Choosing moments to bound the energy of a nine-site piece of the triangular lattice in the Hubbard model

The sites, with one orbital each, lie on a triangular grid:

 1   2   3
   4   5   6
     7   8   9

The 16 nearest-neighbour bonds are 1–2–3, 4–5–6, 7–8–9, 1–4, 2–4, 2–5, 3–5, 3–6, 4–7, 5–7, 5–8, 6–8 and 6–9. The Hamiltonian is H = −t Σ hᵢⱼ + U Σ nᵢ↑nᵢ↓, where hᵢⱼ = Σσ (c†ᵢσ cⱼσ + h.c.) hops along a bond. Here t = 1 and U = 8, so energies are in units of t.

E₀ is the lowest energy of this finite lattice model with nine electrons. Which of 12 families of constraints raise a lower bound on it most cheaply?

Bounds are rounded outwards (lower ones down, upper ones up), and in the table of candidates, shares between 1.5% and 2% are rounded down. Unless stated otherwise, gaps and percentages come from the printed numbers.

The one-electron levels are −3.895, −2, −1, −0.397, 1 (twice), 1.292 and 2 (twice), so nine free electrons leave an open shell, with one in the two orbitals at 1, at a total of −13.58. With the interaction, the best determinant found, with Sᶻ = 3/2, gives E₀ ≤ −2.7085, and a Lanczos vector of spin 1/2 over 15,876 determinants gives E₀ ≤ −3.6437. Their difference, 0.9352, serves as the correlation energy.

A ground state chosen with total Sᶻ = ½ makes the matrix ⟨A†B⟩ positive semidefinite for A, B in any list of operators, and has ⟨A†(Σnᵢ − 9)⟩ = ⟨A†(Sᶻ − ½)⟩ = 0, so the least ⟨H⟩ under these conditions is a lower bound. The first list has 1, cᵢσ, nᵢ, nᵢ↑nᵢ↓, cᵢ↑cᵢ↓, the spins Sᵢ and their adjoints. Averaging over the four permutations of the sites that preserve H leaves 166 unknown moments, and the bound is −13.4792. No state has the optimal moments found. They make site 5 empty, single and double with probabilities p₀ = 0.000, p₁ = 1.000 and p₂ = 0.000, for which Cauchy–Schwarz limits √(⟨h₂₅⟩² + ⟨h₃₅⟩² + ⟨h₄₅⟩² + ⟨h₅₆⟩² + ⟨h₅₇⟩² + ⟨h₅₈⟩²) to √(8p₁)(√p₀ + √p₂) = 0.00, yet they have √(0.514² + 1.056² + 0.514² + 0.514² + 1.056² + 0.514²) = 1.81.

At site 3 the equations of motion are
  [c₃↑, H] = −c₂↑ − c₅↑ − c₆↑ + 8n₃↓c₃↑,
  [n₃↓c₃↑, H] = 8n₃↓c₃↑ − (n₃↓c₂↑ − S⁻₃c₂↓ + c†₂↓c₃↑c₃↓) − (n₃↓c₅↑ − S⁻₃c₅↓ + c†₅↓c₃↑c₃↓) − (n₃↓c₆↑ − S⁻₃c₆↓ + c†₆↓c₃↑c₃↓).
They suggest some of these 12 candidates, each taken together with adjoints, spin-rotated images and i ↔ j:
- Hubbard operators: nᵢ↓cᵢ↑ on the 9 sites
- bond hops: c†ᵢσ cⱼσ′ on the 16 bonds
- bond pairs: cᵢσ cⱼσ′ on the 16 bonds
- spin-dressed electrons: Sᶻᵢcⱼ↑ + S⁻ᵢcⱼ↓ on the 16 bonds
- charge-dressed electrons: nᵢcⱼ↑ on the 16 bonds
- pair-dressed holes: c†ⱼ↓cᵢ↑cᵢ↓ on the 16 bonds
- exchange operators: Sᵢ·Sⱼ on the 16 bonds
- assisted hops: Σσ (nᵢ,−σ − ½)c†ᵢσ cⱼσ on the 16 bonds
- distant spin dressings: Sᶻᵢcₖ↑ + S⁻ᵢcₖ↓ on the 15 pairs i, k two bonds apart
- distant pair dressings: c†ₖ↓cᵢ↑cᵢ↓ on the 15 pairs i, k two bonds apart
- two-site density matrices: ρ ⪰ 0 on the 16 bonds
- three-site density matrices: ρ ⪰ 0 on the 31 connected triples

Each round tries every candidate left. The table gives the share of the remaining gap that it closes, and in brackets the moments that it adds. Of those that close at least 2% and a third of the round's largest share, the best per added moment is kept. A row ends when its family is kept, and too large means over 3500 moments. We stop after six rounds. Figures for sets whose bounds aren't printed use unrounded values.

candidate | round 1 | round 2 | round 3 | round 4 | round 5 | round 6
Hubbard operators | 79% (68) | 63% (40)
bond hops | 78% (545) | 62% (527) | 15% (527) | 4% (438) | 1% (377) | 2% (323)
bond pairs | 60% (279) | 39% (261) | 0.1% (261) | 0% (222) | 0% (222) | 1.9% (156)
spin-dressed electrons | 0% (409) | 21% (381) | 64% (483)
charge-dressed electrons | 64% (380) | 37% (352) | 12% (442) | 7% (734) | 4% (988) | too large
pair-dressed holes | 40% (354) | 4% (336) | 5% (450) | 6% (750) | 7% (1009)
exchange operators | 0% (119) | 6% (119) | 1% (119) | <0.1% (105) | 0.3% (71) | 0.5% (71)
assisted hops | 60% (481) | 35% (453) | 5% (447) | <0.1% (423) | 0.1% (389) | 1% (331)
distant spin dressings | 0% (374) | 15% (374) | 10% (446) | 32% (824)
distant pair dressings | 8% (320) | 7% (320) | 1% (410) | 2% (767) | 1.9% (974) | too large
two-site density matrices | 44% (28)
three-site density matrices | 75% (1459) | 56% (1431) | 29% (1401) | 17% (1158) | 3% (1074) | 9% (858)

round | added | moments | largest block | seconds for the kept set | E₀ ≥ | gap/correlation energy
1 | two-site density matrices | 194 | 11 | 0.1 | −9.1917 | 593%
2 | Hubbard operators | 234 | 11 | 0.2 | −5.6693 | 217%
3 | spin-dressed electrons | 717 | 17 | 0.8 | −4.3820 | 79%
4 | distant spin dressings | 1541 | 26 | 3.8 | −4.1434 | 53%
5 | pair-dressed holes | 2550 | 35 | 11 | −4.1100 | 50%
6 | three-site density matrices | 3408 | 35 | 22 | −4.0703 | 46%

The spin-dressed electrons work together with the two-site density matrices: they raise the bound by under 0.001 in round 1, but by 1.189 in round 2. Once the Hubbard operators are in, the gain from bond hops falls from 3.464 to 0.295. Leaving one family out of the final set multiplies its gap by 1.00 (two-site density matrices), 4.0 (Hubbard operators), 2.6 (spin-dressed electrons), 1.27 (distant spin dressings), 1.14 (pair-dressed holes) and 1.09 (three-site density matrices).

Here are some uncertified moments of the optima found, beside the symmetry-averaged trial state's. Some spin correlations are left out.

moment | round 1 | round 2 | round 6 | trial state
⟨n₁⟩ | 1.008 | 1.006 | 0.998 | 0.993
⟨n₂⟩ | 0.997 | 1.000 | 1.003 | 1.008
⟨n₃⟩ | 1.003 | 0.999 | 1.000 | 0.998
⟨n₅⟩ | 0.989 | 0.988 | 0.993 | 0.988
⟨n₁↑n₁↓⟩ | 0.043 | 0.035 | 0.038 | 0.036
⟨n₂↑n₂↓⟩ | 0.045 | 0.056 | 0.056 | 0.051
⟨n₃↑n₃↓⟩ | 0.047 | 0.049 | 0.050 | 0.047
⟨n₅↑n₅↓⟩ | 0.041 | 0.068 | 0.067 | 0.061
⟨h₁₂⟩ | 0.743 | 0.616 | 0.608 | 0.622
⟨h₂₃⟩ | 0.909 | 0.663 | 0.580 | 0.490
⟨h₂₄⟩ | 0.706 | 0.518 | 0.281 | 0.148
⟨h₂₅⟩ | 0.813 | 0.514 | 0.379 | 0.326
⟨h₃₅⟩ | 0.564 | 0.571 | 0.490 | 0.517
⟨S₁·S₂⟩ | – | – | −0.341 | −0.386
⟨S₂·S₃⟩ | – | – | −0.294 | −0.235
⟨S₂·S₄⟩ | – | – | 0.029 | 0.118
⟨S₂·S₅⟩ | – | – | −0.104 | −0.102

The mean occupations per one-electron orbital, each rounded on its own, are:

level | round 1 | round 2 | round 6 | trial state
−3.895 | 1.940 | 1.890 | 1.719 | 1.683
−2.000 | 1.924 | 1.677 | 1.567 | 1.498
−1.000 | 1.990 | 1.555 | 1.475 | 1.408
−0.397 | 1.685 | 1.274 | 1.274 | 1.250
1.000 | 0.467 | 0.690 | 0.753 | 0.767
1.292 | 0.460 | 0.563 | 0.597 | 0.586
2.000 | 0.033 | 0.330 | 0.431 | 0.521

With the multipliers checked in interval arithmetic, the families kept give −4.0703 ≤ E₀ ≤ −3.6437. For other values of U, here is the bracket with the first list and Hubbard operators, and the share of it that one more family closes.

U | −8 | −2 | 1 | 2 | 4 | 16
E₀ ≤ | −38.330 | −18.660 | −11.507 | −9.680 | −6.760 | −1.946
E₀ ≥ | −40.246 | −19.220 | −11.714 | −10.301 | −8.211 | −3.416
bond hops | 3% | 11% | 10% | 14% | 14% | 12%
bond pairs | 0% | 0% | 0% | 0% | 0% | 0.1%
spin-dressed electrons | 9% | 26% | 65% | 66% | 63% | 77%
charge-dressed electrons | 29% | 34% | 27% | 22% | 16% | 11%
pair-dressed holes | 18% | 20% | 19% | 11% | 5% | 3%
exchange operators | 0% | 0% | 0% | 0% | 0% | 0%
assisted hops | 0.3% | 0% | 0% | 0% | 0.2% | 14%
distant spin dressings | 7% | 12% | 26% | 22% | 12% | 6%
distant pair dressings | 12% | 14% | 13% | 5% | 1% | 0.1%
two-site density matrices | 3% | 0.2% | 0% | 0% | 0.4% | 3%
three-site density matrices | 32% | 28% | 18% | 23% | 26% | 38%